Is there a gap in a qutrit chain with the moves 10 ↔ 20, 11 ↔ 21 and 12 ↔ 22?

Each site of an infinite chain has the states |0⟩, |1⟩, |2⟩, and H = Σhᵢ, where hᵢ acts on 2 consecutive sites as P₁ + P₂ + P₃ + P₄, with orthogonal projectors on
P₁: |10⟩ − 2|20⟩
P₂: 2|11⟩ − |21⟩
P₃: 2|12⟩ + |22⟩
P₄: the span of |01⟩, |02⟩
Bound Δ, the infimum of the positive spectrum over all finite defects and domain walls between zero-energy states.

All bounds are rounded outwards (lower ones down, upper ones up). The percentage width comes from the printed bounds, as does the percentage after “at least”, which is rounded down.

The moves conserve the count N(1) + N(2). Up to period 3, the repeating pattern on which no term acts is 0.

Upper bounds. H maps a finite defect in such patterns only to other shapes and positions of it, and any positive level among these is at least Δ. A search of hundreds of defects for low levels gave these examples:
- …000 101 000…, …000 201 000…, …000 102 000… and …000 202 000… form a closed class, which stays in place. On it 5H = [[12,−2,−2,0], [−2,15,0,−2], [−2,0,15,−2], [0,−2,−2,18]]. Here the lowest level is 2.
- …000 11 000…, …000 21 000…, …000 12 000… and …000 22 000… form a closed class, which stays in place. On it 5H = [[10,−2,−2,0], [−2,7,0,−2], [−2,0,13,2], [0,−2,2,10]]. Here the lowest level is (17 − √41)/10 ≤ 1.060.
- …000 1 000… and …000 2 000… form a closed class, which stays in place. On it 5H = [[6,−2], [−2,9]]. Here the lowest level is 1.

On 3 sites, h₁+h₂ splits the strings on which it acts into connected classes:
001 (and 1 more with this spectrum): 1
010 020 (and 4 more with this spectrum): [[6,−2], [−2,9]]/5, eigenvalues 1, 2
100 200: [[1,−2], [−2,4]]/5, eigenvalues 0, 1
110 120 210 220 (and 2 more with this spectrum): [[5,−2,−2,0], [−2,8,0,2], [−2,0,2,−2], [0,2,−2,5]]/5, characteristic polynomial (25x² − 35x + 2)(25x² − 65x + 32), eigenvalues (7 − √41)/10, (13 − √41)/10, (7 + √41)/10, (13 + √41)/10

A short certificate, checked exactly, is M = 0.15{h₁,h₂} + 0.6{h₂,h₃} + 0.25{h₃,h₄} + 0.45{h₁,h₃} + 0.55{h₂,h₄} + {h₁,h₄} + ΣᵢΣ_P aᵢ(P) Pᵢ ≥ 0, where h = ΣP:
projector | a₁, a₂, a₃, a₄ | 1 − Σa
P₁ | 0.01, 0.5, 0.25, 0.05 | 0.19
P₂ | 0.3, 0.5, 0.1, −0.09 | 0.19
P₃ | 0.05, 0.44, 0.4, −0.08 | 0.19
P₄ | 0.2, 0.2, 0.2, 0.21 | 0.19
The anticommutators have total weight 1 at each distance up to 3, as in H², and farther terms commute and have products ≥ 0. So the translates of M add up to at most H² − 0.19H, and Δ ≥ 0.19.

Lower bounds. Let εₘ be the least nonzero level of m consecutive terms with open ends. Terms more than 1 apart commute, so their products are ≥ 0, and ‖h‖ ≤ 1. Squaring the block and adding its translates, as Knabe did, then gives Δ ≥ (mεₘ − 1)/(m − 1), which no length below makes positive. More flexibly, a semidefinite program makes Σᵢⱼhᵢhⱼ/(m − |i − j|) − γΣhᵢ/m + Y⊗1 − 1⊗Y ≥ 0 on the block, where Y acts on the excited states of m − 1 terms, within each class of strings that they connect. Over all translates Y cancels and only distant products are missing, so H² ≥ γH and Δ ≥ γ.
m | largest matrix | εₘ ≥ | in the class of | unknowns in Y | γ | seconds
2 | 4 | 0.0596 | 110 | 5 | fails (≈ −0.88) | 0.02
3 | 8 | 0.0596 | 1100 | 48 | 0.221 | 0.07
4 | 16 | 0.0596 | 11000 | 225 | 0.290 | 0.2
5 | 32 | 0.0596 | 110000 | 1056 | 0.390 | 0.8
6 | 64 | 0.0596 | 1100000 | 5049 | 0.479 | 25
7 | 128 | 0.0596 | 11000000 | – | not run | 0.5

What mattered at m = 5. Each version of that inequality is limited by a worst block state (uncertified), whose products at distance 0, 1, … add up to about the best γ, in units of its energy. With Y = 0 it has 50, 50, ≈0, ≈0, ≈0% of its energy on successive terms, whereas Y forces equal shares.
version | % of its energy in the leading parts of h | products by distance | γ
Y = 0 | P₁: 50, P₃: 45, P₂: 5 | 1.000, −1.175, ≈0, ≈0, ≈0 | none
no products beyond distance 1 | P₃: 55, P₂: 45 | 1.000, −1.119 | none
full | P₃: 55, P₂: 45 | 1.000, −1.045, 0.288, 0.084, 0.064 | 0.390

So 0.479 ≤ Δ ≤ 1, a width of 52% of the upper bound. The level ε₇ ≤ 0.0597, with 50, 50, ≈0, ≈0, ≈0, ≈0, ≈0% of its energy on successive terms, lies at least 87% below Δ: the ends put it inside the bulk gap.